Testing the pair occupations of five fermion modes

Let pᵢ = ⟨nᵢ⟩ and pᵢⱼ = ⟨nᵢnⱼ⟩, in percent. Does any state, with any mixture of particle numbers, have these values?
  (a) p₁ = 45, p₂ = 30, p₃ = 40, p₄ = 35, p₅ = 50, p₁₂ = 30, p₁₃ = 30, p₁₄ = 15, p₁₅ = 15, p₂₃ = 15, p₂₄ = 15, p₂₅ = 15, p₃₄ = 25, p₃₅ = 25, p₄₅ = 35
  (b) p₁ = 30, p₂ = 40, p₃ = 85, p₄ = 65, p₅ = 45, p₁₂ = 20, p₁₃ = 30, p₁₄ = 15, p₁₅ = 15, p₂₃ = 40, p₂₄ = 35, p₂₅ = 15, p₃₄ = 65, p₃₅ = 45, p₄₅ = 45
  (c) p₁ = 50, p₂ = 62, p₃ = 34, p₄ = 74, p₅ = 50, p₁₂ = 36, p₁₃ = 24, p₁₄ = 50, p₁₅ = 26, p₂₃ = 24, p₂₄ = 36, p₂₅ = 26, p₃₄ = 34, p₃₅ = 10, p₄₅ = 36
  (d) p₁ = 65, p₂ = 25, p₃ = 55, p₄ = 80, p₅ = 35, p₁₂ = 5, p₁₃ = 45, p₁₄ = 55, p₁₅ = 5, p₂₃ = 5, p₂₄ = 20, p₂₅ = 25, p₃₄ = 35, p₃₅ = 15, p₄₅ = 20

(a) A two-body density matrix must obey the N-representability conditions D, G and Q. Their diagonal parts say that a pair's four outcomes have nonnegative probabilities, pᵢⱼ, pᵢ − pᵢⱼ, pⱼ − pᵢⱼ and 100 − pᵢ − pⱼ + pᵢⱼ:
modes | both | first only | second only | neither
1 2 | 30 | 15 | 0 | 55
1 3 | 30 | 15 | 10 | 45
1 4 | 15 | 30 | 20 | 35
1 5 | 15 | 30 | 35 | 20
2 3 | 15 | 15 | 25 | 45
2 4 | 15 | 15 | 20 | 50
2 5 | 15 | 15 | 35 | 35
3 4 | 25 | 15 | 10 | 50
3 5 | 25 | 15 | 25 | 35
4 5 | 35 | 0 | 15 | 50
For three modes, the unknown ⟨nᵢnⱼnₖ⟩ cancels between opposite outcomes. All three agree with probability 100 − pᵢ − pⱼ − pₖ + pᵢⱼ + pᵢₖ + pⱼₖ (the T1 condition), and i alone differs with pᵢ − pᵢⱼ − pᵢₖ + pⱼₖ (T2):
modes | agree | each alone differs
1 2 3 | 60 | 0, 15, 25
1 2 4 | 50 | 15, 0, 35
1 2 5 | 35 | 15, 0, 50
1 3 4 | 50 | 25, 0, 25
1 3 5 | 35 | 25, 0, 40
1 4 5 | 35 | 50, 0, 15
2 3 4 | 50 | 25, 15, 10
2 3 5 | 35 | 25, 15, 25
2 4 5 | 50 | 35, 0, 15
3 4 5 | 60 | 25, 0, 15

All pass, and a mixture of occupations has these values: 20% 00000, 15% 00001, 10% 00011, 10% 00111, 15% 10100, 15% 11000, 15% 11111.

(b) For pairs:
modes | both | first only | second only | neither
1 2 | 20 | 10 | 20 | 50
1 3 | 30 | 0 | 55 | 15
1 4 | 15 | 15 | 50 | 20
1 5 | 15 | 15 | 30 | 40
2 3 | 40 | 0 | 45 | 15
2 4 | 35 | 5 | 30 | 30
2 5 | 15 | 25 | 30 | 30
3 4 | 65 | 20 | 0 | 15
3 5 | 45 | 40 | 0 | 15
4 5 | 45 | 20 | 0 | 35
For triples:
modes | agree | each alone differs
1 2 3 | 35 | 20, 10, 35
1 2 4 | 35 | 30, 0, 35
1 2 5 | 35 | 10, 20, 35
1 3 4 | 30 | 50, 5, 15
1 3 5 | 30 | 30, 25, 15
1 4 5 | 35 | 45, 20, 0
2 3 4 | 50 | 30, 15, 5
2 3 5 | 30 | 30, 15, 25
2 4 5 | 45 | 35, 0, 20
3 4 5 | 60 | 20, 0, 20

All pass, and a mixture of occupations has these values: 15% 00000, 5% 00100, 30% 00111, 20% 01110, 10% 10100, 5% 11100, 15% 11111.

(c) For pairs:
modes | both | first only | second only | neither
1 2 | 36 | 14 | 26 | 24
1 3 | 24 | 26 | 10 | 40
1 4 | 50 | 0 | 24 | 26
1 5 | 26 | 24 | 24 | 26
2 3 | 24 | 38 | 10 | 28
2 4 | 36 | 26 | 38 | 0
2 5 | 26 | 36 | 24 | 14
3 4 | 34 | 0 | 40 | 26
3 5 | 10 | 24 | 40 | 26
4 5 | 36 | 38 | 14 | 12
For triples:
modes | agree | each alone differs
1 2 3 | 38 | 14, 26, 22
1 2 4 | 36 | 0, 40, 24
1 2 5 | 26 | 14, 26, 34
1 3 4 | 50 | 10, 26, 14
1 3 5 | 26 | 10, 26, 38
1 4 5 | 38 | 10, 14, 38
2 3 4 | 24 | 36, 12, 28
2 3 5 | 14 | 22, 26, 38
2 4 5 | 12 | 36, 28, 24
3 4 5 | 22 | 26, 14, 38

All pass, and a mixture of occupations has these values: 14% 00010, 10% 00111, 12% 01000, 14% 01001, 14% 10011, 12% 11011, 24% 11110.

(d) For pairs:
modes | both | first only | second only | neither
1 2 | 5 | 60 | 20 | 15
1 3 | 45 | 20 | 10 | 25
1 4 | 55 | 10 | 25 | 10
1 5 | 5 | 60 | 30 | 5
2 3 | 5 | 20 | 50 | 25
2 4 | 20 | 5 | 60 | 15
2 5 | 25 | 0 | 10 | 65
3 4 | 35 | 20 | 45 | 0
3 5 | 15 | 40 | 20 | 25
4 5 | 20 | 60 | 15 | 5
For triples:
modes | agree | each alone differs
1 2 3 | 10 | 20, 60, 10
1 2 4 | 10 | 25, 55, 10
1 2 5 | 10 | 80, 0, 10
1 3 4 | 35 | 0, 30, 35
1 3 5 | 10 | 30, 0, 60
1 4 5 | 0 | 25, 10, 65
2 3 4 | 0 | 35, 35, 30
2 3 5 | 30 | 10, 60, 0
2 4 5 | 25 | 0, 65, 10
3 4 5 | 0 | 25, 40, 35

All pass, and a mixture of occupations has these values: 5% 00010, 10% 00101, 20% 01011, 20% 10010, 5% 10100, 35% 10110, 5% 11101.